A spin-7 Bose gas with collision energies 6, 1, 0, 6, 5, 3, 5, 3: bounds for all particle numbers

N bosons of spin f = 7 share one spatial mode, so each has 15 states. With n_F the number of pairs of total spin F = 0, 2, 4, 6, 8, 10, 12, 14,
H = 6 n₀ + n₂ + 6 n₆ + 5 n₈ + 3 n₁₀ + 5 n₁₂ + 3 n₁₄.
Bound the ground-state energy E_N for every N, and the energy per pair e = lim 2E_N/N².

After allowing for any numerical error, bounds are rounded outwards (lower ones down, upper ones up), and the certificate's constant and x_F terms down. Gaps and percentages come from the printed numbers, and pair fractions are rounded to sum to 1.

The energy per pair is linear in the fractions x_F of pairs with each F, and any condensate bounds it from above. In one Zeeman state the x_F are squared Clebsch–Gordan coefficients, and the energies are about 3 for |7⟩, 3.963 for |6⟩, 3.502 for |5⟩, 3.934 for |4⟩, 4.284 for |3⟩, 3.392 for |2⟩, 3.267 for |1⟩ and 3.557 for |0⟩. The lowest has x = (0, 0, 0, 0, 0, 0, 0, 1). Among all superpositions of two Zeeman states, the following have the two lowest interior minima. The state √p |7⟩ + √(1 − p) |−7⟩ has at most 3 p² + 3 (1 − p)² + 3.7874 p(1 − p), which is at most 2.447 at p = 1/2. The state √p |7⟩ + √(1 − p) |−6⟩ has at most 3 p² + (107/27) (1 − p)² + 4.5920 p(1 − p), which is at most 2.791 at p = 0.703. A search over all 15 amplitudes finds nothing below the best of these, so e ≤ 2.447, with x ≈ (0.06667, 0.22304, 0.15495, 0.04796, 0.00694, 0.00043, 0.00001, 0.50000).

For k = 1, …, 14, the rank-k multipole's square, N + 2 Σ R_k(F) n_F with the 6j symbol R_k(F) = 15{7 7 F; 7 7 k}, isn't negative. So G_k = Σ R_k(F) x_F ≥ −1/(N − 1), which tends to 0. Minimizing over the x_F under such conditions bounds e from below. Start from e ≥ 0 at x₄ = 1, and each time impose the violated one that gains most. Only the closest runners-up are named, and bounds come from the unrounded minima.
1. G₁ = (−56 x₀ − 53 x₂ − 46 x₄ − 35 x₆ − 20 x₈ − x₁₀ + 22 x₁₂ + 49 x₁₄)/56 is −23/28 there. Imposing G₁ ≥ 0 gives e ≥ 1.452, at x₄ = 49/95 and x₁₄ = 46/95. In its place, G₁₂ (which was −0.18) would give 0.913, G₆ (which was −0.43) would give 0.845 and G₃ (which was −0.14) would give 0.706.
2. G₁₂ ≈ x₀ − 0.2668 x₂ − 0.1796 x₄ + 0.4002 x₆ + 0.2117 x₈ + 0.0296 x₁₀ + 0.0011 x₁₂ + 5×10⁻⁶ x₁₄ is −0.0926 there. Imposing G₁₂ ≥ 0 gives e ≥ 1.940, at x₀ ≈ 0.077, x₄ ≈ 0.431 and x₁₄ ≈ 0.492. In its place, G₆ (which was −0.20) would give 1.890, G₉ (which was −0.14) would give 1.685 and G₁₁ (which was −0.12) would give 1.658.
3. G₁₁ ≈ −x₀ + 0.4559 x₂ − 0.2299 x₄ − 0.0426 x₆ + 0.3713 x₈ + 0.1123 x₁₀ + 0.0069 x₁₂ + 5×10⁻⁵ x₁₄ is −0.176 there. Imposing G₁₁ ≥ 0 gives e ≥ 2.373, at x₀ ≈ 0.094, x₂ ≈ 0.268, x₄ ≈ 0.124 and x₁₄ ≈ 0.514. In its place, G₉ (which was −0.20) would give 2.251.
4. G₁₃ ≈ −x₀ − 0.0956 x₂ + 0.4796 x₄ + 0.2767 x₆ + 0.0569 x₈ + 0.0045 x₁₀ + 0.0001 x₁₂ + 4×10⁻⁷ x₁₄ is −0.060 there. Imposing G₁₃ ≥ 0 gives e ≥ 2.406, at x₀ ≈ 0.071, x₂ ≈ 0.196, x₄ ≈ 0.181, x₈ ≈ 0.063 and x₁₄ ≈ 0.489. In its place, G₅ (which was −0.057) would give 2.403.
5. G₅ ≈ −x₀ − 0.2982 x₂ + 0.404 x₄ + 0.1767 x₆ − 0.3576 x₈ + 0.0529 x₁₀ + 0.2112 x₁₂ + 0.1291 x₁₄ is −0.016 there. Imposing G₅ ≥ 0 gives e ≥ 2.409, at x₀ ≈ 0.066, x₂ ≈ 0.176, x₄ ≈ 0.169, x₈ ≈ 0.034, x₁₀ ≈ 0.114 and x₁₄ ≈ 0.441. In its place, G₉ (which was −0.047) would give 2.409.
All 14 now hold. As Σ x_F = 1,
6 x₀ + x₂ + 6 x₆ + 5 x₈ + 3 x₁₀ + 5 x₁₂ + 3 x₁₄ ≥ 2.4095 + 0.6469 G₁ + 8.004 G₁₂ + 3.148 G₁₁ + 0.4329 G₁₃ + 0.1861 G₅ + 0.7733 x₆ + 2.2663 x₁₂,
so for every N, 2.4095 N(N − 1) − 12.4179 N ≤ 2E_N ≤ 2.447 N(N − 1). This certificate is rounded.

Unrounded, the best condensate has, for k ≤ 8, G₁ = 0, G₂ ≈ 0.67, G₃ = 0, G₄ ≈ 0.26, G₅ = 0, G₆ ≈ 0.055, G₇ = 0, G₈ ≈ 0.0061. With its energy rounded up to 2.447, the excess of 0.0375 over 2.4095 comes from the certificate's terms (multiplier times value in the unrounded state), led by 0.7733·0.0480 for x₆ (99%). The other 1% is rounding and smaller terms.

Any q of the bosons have at least the q-particle ground energy, so that energy per pair also bounds e. It can be taken for the plain H, or after subtracting the best multiples of the G_k.
q | levels | e ≥, plain | e ≥, with G_k | gap | time
2 | 8 | 0.000 | 2.409 | 2.9% | 1 ms
3 | 32 | 1.409 | 2.420 | 2.1% | 0.4 s
4 | 126 | 1.797 | 2.427 | 1.5% | 1 s
Gaps are shares of 449/120 − 2.447, the gain over the mean pair energy. So 2.427 ≤ e ≤ 2.447, with the lower bound from the row q = 4, whose own certificate isn't printed. With the energy capped at that upper bound, the linear program proves that the optimal condensate has 0.055 ≤ x₀ and a spin per boson, √(56 G₁), of at most 1.77.

At finite N, the bounds on E_N are:
N | ≥ (same certificate) | ≥ (linear program at this N) | ≤ (diagonalization) | ≤ (condensate)
4 | −10.4 | 5.1 | 10.8 | 14.7
5 | −7.0 | 10.4 | 20.2 | 24.5
6 | −1.2 | 18.2 | 31.7 | 36.8
8 | 17.7 | 39.4 | 62.2 | 68.6